Bounds on the magnetization curve of the spin-3/2 Heisenberg antiferromagnet on the J₁–J₂ kagome lattice, J = (1, 2/3)

Spins 3/2 sit on the infinite J₁–J₂ kagome lattice. Its 2D cell has three sites (A1 to A3), and A2(1,−1) is A2 shifted by (1,−1) cells. Each cell's twelve bonds form two symmetry classes:
class 1, J₁ = 1: A1–A2, A1–A2(1,−1), A1–A3, A1–A3(0,−1), A2–A3, A2–A3(−1,0) (first neighbours, making a connected net)
class 2, J₂ = 2/3: A1–A2(1,0), A1–A2(0,−1), A1–A3(−1,0), A1–A3(1,−1), A2–A3(0,−1), A2–A3(−1,1) (second neighbours, making separate nets)
H = Σ J Sᵢ·Sⱼ − h Σ Sᶻᵢ counts each bond once, with ħ = 1. Bound the ground-state energy per site e at every h ≥ 0, and the field h* at which all spins become polarized.

Decimal bounds and ranges are rounded outwards (lower ends down, upper ends up). Gaps come from the rounded bounds.

Let c₁, c₂ be the mean of ⟨S·S⟩ over each class, and m that of ⟨Sᶻ⟩. Then e = 2c₁ + (4/3)c₂ − hm. A piece with total spin T has Tᶻ ≤ T, so any rising line under its levels, plotted against T, is an operator inequality in Tᶻ. Averaged over the piece's symmetry copies, it holds for these means in any state. S₁, S₂, … are a piece's spins as listed, and a sum of spins shares its letter with its quantum number.

The bond A1–A2 has levels −15/4, −11/4, −3/4, 9/4 at T = 0, 1, 2, 3, so c₁ ≥ max[−15/4, 2m − 15/4, 4m − 19/4, 6m − 27/4].
The bond A1–A2(1,0) likewise gives c₂ ≥ max[−15/4, 2m − 15/4, 4m − 19/4, 6m − 27/4].
(a) On the triangle {A1, A3, A2(1,0)}, T = S₁+S₂+S₃ gives S₁·S₂ + S₁·S₃ + S₂·S₃ = (1/2)T(T+1) − 45/8. Its lowest level for each T is −21/4, −15/4, −5/4, 9/4, 27/4 at T = 1/2, 3/2, 5/2, 7/2, 9/2, and Tᶻ averages to 3m. So
  2c₁ + c₂ ≥ max[−21/4, (9/2)m − 6, (15/2)m − 15/2, (21/2)m − 10, (27/2)m − 27/2].
(b) On the square pyramid {A1, A2, A2(0,−1), A3(−1,0), A3(0,−1)}, K = S₂+S₃, L = S₄+S₅ and T = S₁+K+L give S₁·K + S₁·L + K·L = (1/2)T(T+1) − (1/2)L(L+1) − (1/2)K(K+1) − 15/8. Its lowest level for each T is −27/2, −12, −19/2, −6, −3/2, 4, 21/2, 18 at T = 1/2, 3/2, 5/2, 7/2, 9/2, 11/2, 13/2, 15/2, and Tᶻ averages to 5m. So
  4c₁ + 4c₂ ≥ max[−27/2, (15/2)m − 57/4, (25/2)m − 63/4, (35/2)m − 73/4, (45/2)m − 87/4, (55/2)m − 105/4, (65/2)m − 127/4, (75/2)m − 153/4].

Minimizing e under these, with c₁ ≤ 9/4, c₂ ≤ 9/4 and |m| ≤ 3/2, gives a broken line:
h | optimal c₁, c₂ | optimal m | e ≥
0 to 5/4 | −15/8, −3/2 | 1/10 | −23/4 − (1/10)h
5/4 to 17/4 | −2, −5/4 | 1/6 | −17/3 − (1/6)h
17/4 to 61/12 | −33/20, −27/20 | 3/10 | −51/10 − (3/10)h
61/12 to 95/12 | −11/8, −1 | 1/2 | −49/12 − (1/2)h
95/12 to 35/4 | −3/4, −3/4 | 7/10 | −5/2 − (7/10)h
35/4 to 43/4 | −1/2, −1/4 | 5/6 | −4/3 − (5/6)h
43/4 to 139/12 | −7/40, −1/5 | 9/10 | −37/60 − (9/10)h
139/12 to 149/12 | 11/20, 9/20 | 11/10 | 17/10 − (11/10)h
149/12 to 173/12 | 17/24, 5/6 | 7/6 | 91/36 − (7/6)h
173/12 to 61/4 | 57/40, 6/5 | 13/10 | 89/20 − (13/10)h
above 61/4 | 9/4, 9/4 | 3/2 | 15/2 − (3/2)h
As e is concave in h, and its slope is at least −3/2, only the corners need proof, each by a positive combination of the inequalities. For example:
  h = 0: e = (2/3)(2c₁ + c₂) + (2/3)(c₁ + c₂) ≥ −7/2 − 9/4 = −23/4
  h = 35/4: e = (1/3)(4c₁ + 2c₂ − 15m) + (1/12)(8c₁ + 8c₂ − 45m) ≥ −5 − 29/8 = −69/8
  h = 61/4: e = (1/3)(4c₁ + 2c₂ − 27m) + (1/12)(8c₁ + 8c₂ − 75m) ≥ −9 − 51/8 = −123/8

Trial states give upper bounds. In the cone state the spins have azimuth 0° at A1, 120° at A2, 240° at A3 in every cell, and one polar angle θ. So e ≤ −(15/4) sin²θ + (15/2) cos²θ − (3/2)h cos θ, which is least at cos θ = (1/15)h, up to 1.
State 1 has A1 down and the rest up: c₁ = −3/4, c₂ = −3/4 and m = 1/2, so e ≤ −5/2 − (1/2)h.
State 2 has all spins up: c₁ = 9/4, c₂ = 9/4 and m = 3/2, so e ≤ 15/2 − (3/2)h.

The pieces are added one at a time below. Gaps are relative to 3.750, the size of the trial energy at h = 0. The last column is what the inequalities allow once e is at most the trial energy, before that is rounded.
h | e ≥ from bonds | with (a) | with (b) | e ≤ | gap | m over its saturated value
0 | −12.500 | −6.500 | −5.750 | −3.750 (cone) | 53% | ≤ 0.37
2.5 | −12.500 | −6.806 | −6.084 | −4.062 (cone) | 54% | ≤ 0.49
5 | −12.500 | −7.223 | −6.600 | −5.000 (state 1) | 43% | ≤ 0.62
7.5 | −12.917 | −8.417 | −7.834 | −6.562 (cone) | 34% | 0.07 to 0.74
10 | −14.167 | −10.056 | −9.667 | −8.750 (cone) | 24% | 0.28 to 0.84
12.5 | −15.417 | −12.250 | −12.056 | −11.562 (cone) | 13% | 0.52 to 0.93
15 | −17.500 | −15.167 | −15.050 | −15.000 (state 2) | 1.3% | 0.80 to 1.00

Above h = 61/4 the lower bound equals the polarized state's energy, so h* ≤ 61/4. The cone is lower than that state up to h = 15. So 15.000 ≤ h* ≤ 15.250.